The fourth heavy-hole miniband of a GaAs/AlGaAs superlattice with ten layers in 20.1 nm

At zero in-plane momentum, a heavy hole's envelope u(z) has H = −(d/dz) p (d/dz) + V, with p = (38.1/m) meV nm² for a relative mass m. These model layers repeat without end:

layer | material | d (nm) | V (meV) | m
1 | Al0.4Ga0.6As | 1.5 | 200 | 0.39
2 | GaAs | 3 | 0 | 0.35
3 | Al0.4Ga0.6As | 0.8 | 200 | 0.39
4 | GaAs | 2.5 | 0 | 0.35
5 | Al0.4Ga0.6As | 0.8 | 200 | 0.39
6 | GaAs | 3 | 0 | 0.35
7 | Al0.4Ga0.6As | 0.5 | 200 | 0.39
8 | GaAs | 3.5 | 0 | 0.35
9 | Al0.4Ga0.6As | 1.5 | 200 | 0.39
10 | GaAs | 3 | 0 | 0.35

Enclose miniband 4 for all Bloch vectors, in meV.

All bounds are rounded outwards (lower ones down, upper ones up). Widths, gaps and percentages come from the printed bounds.

A free (Neumann) cut lets u jump, so it can only lower the levels. A hard (Dirichlet) one forces u = 0, and can only raise them. Neither leaves any dependence on the Bloch vector. Cutting all ten interfaces leaves boxes with levels V + p(jπ/d)², from j = 0 if free and j = 1 if hard. Here p ≈ 97.69, 108.857, 97.69, 108.857, 97.69, 108.857, 97.69, 108.857, 97.69, 108.857 and pπ²/d² ≈ 428.5, 119.4, 1507, 171.9, 1507, 119.4, 3857, 87.70, 428.5, 119.4. Rounded outwards, the free levels start 0, 0, 0, 0, 0 and the hard ones 88, 120, 120, 120, 172.

Cutting through the middles of layers 1, 3, 5, 7 and 9 leaves five wells.

between layers | lowest free levels ≥ | lowest hard levels ≤
1 and 3 | 36.6, 151.6 | 66.5, 264.7
3 and 5 | 38.4, 182.6 | 98.5
5 and 7 | 27.4, 142.4 | 79.9, 319.8
7 and 9 | 26.6, 122.7 | 55.9, 222.8
9 and 1 | 42.3 | 59.9, 237.4

Sorted, these put miniband 4 in [38.4, 79.9] and miniband 5 above 42.3, which doesn't separate them.

Each level is certified by a count. A layer's solution with end values u and w gives ⟨H − E⟩ = a(u² + w²) − 2buw, where q = √(|E − V|/p), a = pq cot qd and b = pq/sin qd (hyperbolic if E < V). Adding these forms gives an exact Schur complement, a cyclic matrix in which neighbouring interfaces couple by −b (the last by +b if u is antiperiodic). So the levels below E number Σ ⌊qd/π⌋, over layers with E > V, plus that matrix's negative pivots (Wittrick–Williams).

By Floquet theory the bottom of miniband 4 is the fourth antiperiodic level. At E = 54.1, with p and q unrounded in the later columns:

layer | E − V | q | qd | a | b
1 | −145.9 | 1.2221 | 1.833 | 125.654 | 39.186
2 | 54.1 | 0.7050 | 2.115 | −46.431 | 89.694
3 | −145.9 | 1.2221 | 0.978 | 158.749 | 104.632
4 | 54.1 | 0.7050 | 1.762 | −14.888 | 78.172
5 | −145.9 | 1.2221 | 0.978 | 158.749 | 104.632
6 | 54.1 | 0.7050 | 2.115 | −46.431 | 89.694
7 | −145.9 | 1.2221 | 0.611 | 219.117 | 183.736
8 | 54.1 | 0.7050 | 2.467 | −96.033 | 122.929
9 | −145.9 | 1.2221 | 1.833 | 125.654 | 39.186
10 | 54.1 | 0.7050 | 2.115 | −46.431 | 89.694

From the interface before layer 1, the diagonal is 79.223, 79.223, 112.318, 143.861, 143.861, 112.318, 172.686, 123.084, 29.621, 79.223 and the corner entry 89.694. These rounded entries have pivots 79.2, 59.8, −22.1, 639, 134, 30.8, −88.5, 504, −0.34, 43.4, of the same signs as the exact ones, so the count is 0 + 3 = 3 and the bottom is above 54.1.

The top of miniband 4 is the fourth periodic level. At E = 57.9:

layer | E − V | q | qd | a | b
1 | −142.1 | 1.2061 | 1.809 | 124.319 | 39.664
2 | 57.9 | 0.7293 | 2.188 | −56.334 | 97.346
3 | −142.1 | 1.2061 | 0.965 | 157.848 | 105.042
4 | 57.9 | 0.7293 | 1.823 | −20.481 | 81.990
5 | −142.1 | 1.2061 | 0.965 | 157.848 | 105.042
6 | 57.9 | 0.7293 | 2.188 | −56.334 | 97.346
7 | −142.1 | 1.2061 | 0.603 | 218.513 | 184.027
8 | 57.9 | 0.7293 | 2.553 | −118.825 | 142.906
9 | −142.1 | 1.2061 | 1.809 | 124.319 | 39.664
10 | 57.9 | 0.7293 | 2.188 | −56.334 | 97.346

From the interface before layer 1, the diagonal is 67.985, 67.985, 101.514, 137.367, 137.367, 101.514, 162.179, 99.688, 5.494, 67.985 and the corner entry −97.346. These rounded entries have pivots 68.0, 44.8, −110, 238, 109, 0.38, −24553, 101, −197, −0.10, of the same signs as the exact ones, so the count is 0 + 4 = 4 and the top is below 57.9.

Bisecting on the same count gives the levels for each choice of cut:

cut at | bottom ≥ | top ≤ | excess over the last row's width | time
every interface | 0 | 120 | 3066% | –
every barrier | 38.4 | 79.9 | 995% | 0.8 s
middle of layer 1 only | 53.83 | 58.02 | 11% | 0.2 s on average
middle of layer 2 only | 53.8 | 69.6 | 317% | –
middle of layer 3 only | 51.7 | 62.8 | 193% | –
middle of layer 4 only | 51.94 | 58.73 | 79% | –
middle of layer 5 only | 53.0 | 66.8 | 264% | –
middle of layer 6 only | 52.4 | 68.1 | 314% | –
middle of layer 7 only | 51.71 | 57.96 | 65% | –
middle of layer 8 only | 52.4 | 72.8 | 438% | –
middle of layer 9 only | 53.65 | 58.02 | 15% | –
middle of layer 10 only | 51.7 | 75.1 | 517% | –
no cut | 54.11 | 57.90 | – | 0.1 s

The free cut in layer 3 loses about 2.4 at the bottom. Adding γu² just after it and subtracting γu² just before it changes nothing in the uncut crystal, but makes the bound 53.69 at γ = −150, 54.11 at γ = −300 and 54.00 at γ = −600 meV nm. These γ are chosen from the uncut crystal's edge state, as about half, once and twice its p(du/dz)/u ≈ −300 there.

With no cut, the bottom is also at most 54.12 and the top at least 57.89, so the width lies in [3.77, 3.79]. Miniband 3 ends in [51.70, 51.71], so the gap below lies in [2.40, 2.42]. Miniband 5 starts in [75.07, 75.08], so the gap above lies in [17.17, 17.19].